A strict-correlation bound on the ground state of five electrons hopping on 11 sites of a square lattice

A finite lattice model has five spin-polarized electrons, at most one per site. The sites are A (0,0), B (1,0), C (2,0), D (0,1), E (1,1), F (3,1), G (0,2), H (1,2), J (2,2), K (3,2), L (2,3):

  A B C
  D E   F
  G H J K
      L

The softened Coulomb pair energy 180/(r + 1) is rounded to w = 90, 75, 60, 56, 47, 45, 43, 39 at squared distances r² = 1, 2, 4, 5, 8, 9, 10, 13. A neutralizing background, −(5/11)Σ_j w_ij, gives the rounded site energies v = A −272, B −301, C −282, D −303, E −337, F −272, G −283, H −322, J −318, K −273, L −265. With n_i counting the particles on site i, the Hamiltonian is Ĥ = T + Σ v_i n_i + W, where W is the total repulsion and T hops with amplitude −t = −5 along the bonds AB, AD, BC, BE, DE, DG, EH, FK, GH, HJ, JK, JL. E₀ is its lowest eigenvalue.

Bounds are rounded outwards (lower ones down, upper ones up). Gaps come from the printed numbers.

The pair energies are
   B  C  D  E  F  G  H  J  K  L
A 90 60 90 75 43 60 56 47 39 39
B    90 75 90 56 56 60 56 47 43
C       56 75 75 47 56 60 56 45
D          90 45 90 75 56 43 47
E             60 75 90 75 56 56
F                43 56 75 90 56
G                   90 60 45 56
H                      90 60 75
J                         90 90
K                            75

Upper bounds. Without hopping, the best configuration (list of occupied sites) is BDFHL, with repulsion 75 + 56 + 60 + 43 + 45 + 75 + 47 + 56 + 56 + 75 = 588 and site energy −1463, so E₀ ≤ −875. A trial vector from diagonalizing 462 states gives E₀ ≤ −891.15, with ⟨n⟩ = A 0.14, B 0.84, C 0.09, D 0.85, E 0.12, F 0.80, G 0.15, H 0.80, J 0.45, K 0.22, L 0.55 (rounding makes them total 5.01). Gaps are relative to the 16.15 that hopping gains.

Lower bounds. For any potential u, Ĥ = (T + Σ (v_i + u_i) n_i) + (W − Σ u_i n_i). The first part describes free fermions, and is at least the sum of its lowest filled levels, which are rounded down here. The second is classical, and is at least its minimum over the 462 configurations.
1. Take u = 0. The filled levels sum to −339.94 − 324.93 − 315.25 − 304.19 − 302.31 = −1586.62. The classical minimum is 522, at ACGKL. So E₀ ≥ −1064.62 (gap 1074%).
2. Take u = −v, which leaves bare hopping. The filled levels sum to −12.78 − 9.11 − 5.98 − 3.73 − 2.10 = −33.70. The classical minimum is 588 − 1463 = −875, at BDFHL. So E₀ ≥ −908.70 (gap 109%).
3. Take the mean field of the trial occupations, Σ_{j≠i} w_ij ⟨n_j⟩, rounded and shifted: u = (65, 15, 76, 20, 136, 0, 78, 50, 85, 61, 22). The filled levels sum to −287.04 − 283.85 − 273.31 − 272.42 − 245.05 = −1361.67. The classical minimum is 588 − 416 = 172, at ACEGK. So E₀ ≥ −1189.67 (gap 1848%).
4. Maximize over u, which is Kohn–Sham theory with the strictly correlated functional, and round: u = (6, 35, 18, 36.5, 74.5, 7, 16, 55, 55, 14.5, 0). The filled levels sum to −278.33 − 273.56 − 270.87 − 268.24 − 266.96 = −1357.96. The classical minimum is 564 − 109.5 = 454.5, at ACGJK (tied with AEFGJ and BDFHL). So E₀ ≥ −903.46 (gap 76%).

Before u is rounded, mixtures of the free ground states and of the classical minima share one density, A 0.45, B 0.55, C 0.26, D 0.55, E 0.20, F 0.74, G 0.43, H 0.57, J 0.43, K 0.26, L 0.55 (uncertified; rounding makes them total 4.99). The determinant of the filled levels is itself a trial state, with energy at most −881.7. The gap of 12.31 has two sources: the trial vector lies 5.41 above step 4's sum of levels and 6.90 above its classical minimum. Eight of the vector's likeliest configurations are
configuration | repulsion W | Σu | W − Σu above its minimum | probability
BDFHL | 588 | 133.5 | 0 | 0.290
BDFHJ | 644 | 188.5 | 1 | 0.199
BDHKL | 600 | 141 | 4.5 | 0.056
BDHJK | 652 | 196 | 1.5 | 0.047
BDFGJ | 612 | 149.5 | 8 | 0.031
CDFHL | 586 | 116.5 | 15 | 0.022
BDEFL | 618 | 153 | 10.5 | 0.021
ABFHL | 574 | 103 | 16.5 | 0.020

Changing the hopping, with u optimized anew and each gap relative to that hopping's gain:
t | E₀ ≥, with u = 0 | E₀ ≥, best u | E₀ ≤ | gap
2 | −1060.0 | −884.38 | −878.28 | 186%
5 | −1064.7 | −903.46 | −891.15 | 76%
20 | −1122.1 | −1002.98 | −985.16 | 16%
50 | −1296.4 | −1204.11 | −1185.16 | 6.1%
200 | −2292.6 | −2213.67 | −2193.94 | 1.5%